A two-electron InP quantum dot in a magnetic field

Two electrons move in a continuous plane with ħω₀ = 2 meV of parabolic confinement and a perpendicular field of 0.8 T. InP is modelled by one band with m* = 0.08, dielectric constant 12.5 and |g*| = 1.3, taking 1 hartree = 27211.4 meV and μ_B = 0.057884 meV/T as exact. Is the ground state a singlet or a triplet?

Bounds on ε, on energies and on the fields at which levels change order are rounded outwards (lower ones down, upper ones up). Percentages come from the printed bounds.

In meV, ½ħω_c = 0.057884 × 0.8/0.08 = 0.578840, ħω = √(2² + 0.578840²) = 2.08208, and the effective hartree is 27211.4 × 0.08/12.5² = 13.9322. So the relative motion is p² + r²/4 + λ/r with λ = √(13.9322/2.08208) = 2.58679. If λ/r raises its lowest level of angular momentum m by ε, the energy is 2.08208(2 + m + ε) − 0.578840m, less 1.3 × 0.057884 × 0.8 = 0.060199 for the triplets of odd m. Only m ≥ 0 can win.

In the free state, Bazley gives ε ≥ min(λ/⟨r⟩, 2), and first order ε ≤ λ⟨r⟩/(2m + 1). The tangent 1/r ≥ 3/2a − r²/2a³ leaves an oscillator.
m | ⟨r⟩ | Bazley | a | tangent | first order
0 | √(π/2) | 2.000 | 1.9 | 2.0422 + 1(√0.2457 − 1), so 1.537 | 3.243
1 | (3/2)√(π/2) | 1.375 | 2.3 | 1.6870 + 2(√0.5748 − 1), so 1.203 | 1.622
2 | (15/8)√(π/2) | 1.100 | 2.7 | 1.4371 + 3(√0.7372 − 1), so 1.012 | 1.216

Now let f be that state times n powers of r. Rayleigh–Ritz gives upper bounds, and the inner projection λ/r ≥ λ|g⟩⟨g|r|g⟩⁻¹⟨g|, on the functions g = (free Hamiltonian − energy)f, gives lower ones.
m | at λ = 0 | simple bounds | n = 8
0 | 4.164 | [8.328, 10.917] | [8.49816, 8.49817]
1 | 5.607 | [8.470, 8.985] | [8.61031, 8.61032]
2 | 7.171 | [9.460, 9.703] | [9.56196, 9.56197]
The tangent at a = 3 puts m = 3 above 10.466 even with the Zeeman term, and rises by about 1.3 for each further m. So the ground state is the m = 0 singlet, with the m = 1 triplet 0.11214 to 0.11216 meV higher. Of the listed m, the simple bounds would leave m = 0 and 1 open.

The first five m have these energies at other fields, where a higher m may lie lower.
B (T) | ħω | λ | m = 0 | m = 1 | m = 2 | m = 3 | m = 4
0 | √(4 + 0²) = 2.000 | 2.639 | [8.224, 8.225] | [8.937, 8.938] | [10.341, 10.342] | [11.995, 11.996] | [13.765, 13.766]
0.2 | √(4 + 0.1447²) = 2.005 | 2.636 | [8.242, 8.243] | [8.797, 8.798] | [10.075, 10.076] | [11.574, 11.575] | [13.220, 13.221]
0.4 | √(4 + 0.2894²) = 2.021 | 2.626 | [8.294, 8.295] | [8.697, 8.698] | [9.858, 9.859] | [11.211, 11.212] | [12.741, 12.742]
1.2 | √(4 + 0.8683²) = 2.180 | 2.528 | [8.823, 8.824] | [8.662, 8.663] | [9.434, 9.435] | [10.292, 10.293] | [11.453, 11.454]
1.6 | √(4 + 1.158²) = 2.311 | 2.455 | [9.251, 9.252] | [8.834, 8.835] | [9.454, 9.455] | [10.110, 10.111] | [11.135, 11.136]
2.4 | √(4 + 1.737²) = 2.649 | 2.293 | [10.343, 10.344] | [9.455, 9.456] | [9.835, 9.836] | [10.159, 10.160] | [10.983, 10.984]

These selected pairs of levels provably change order:
m | n | between (T) | width/upper end | time
0 and 1 | 2 | 0.84 and 1.14 | 26% | 0.32 s
0 and 1 | 3 | 0.96139 and 0.96149 | 0.010% | 0.24 s
0 and 1 | 4 | 0.96144 and 0.96145 | 0.0010% | 0.22 s
1 and 3 | 8 | 3.79560 and 3.79561 | 0.00026% | 0.27 s
1 and 2 | 8 | 4.56922 and 4.56923 | 0.00022% | 0.27 s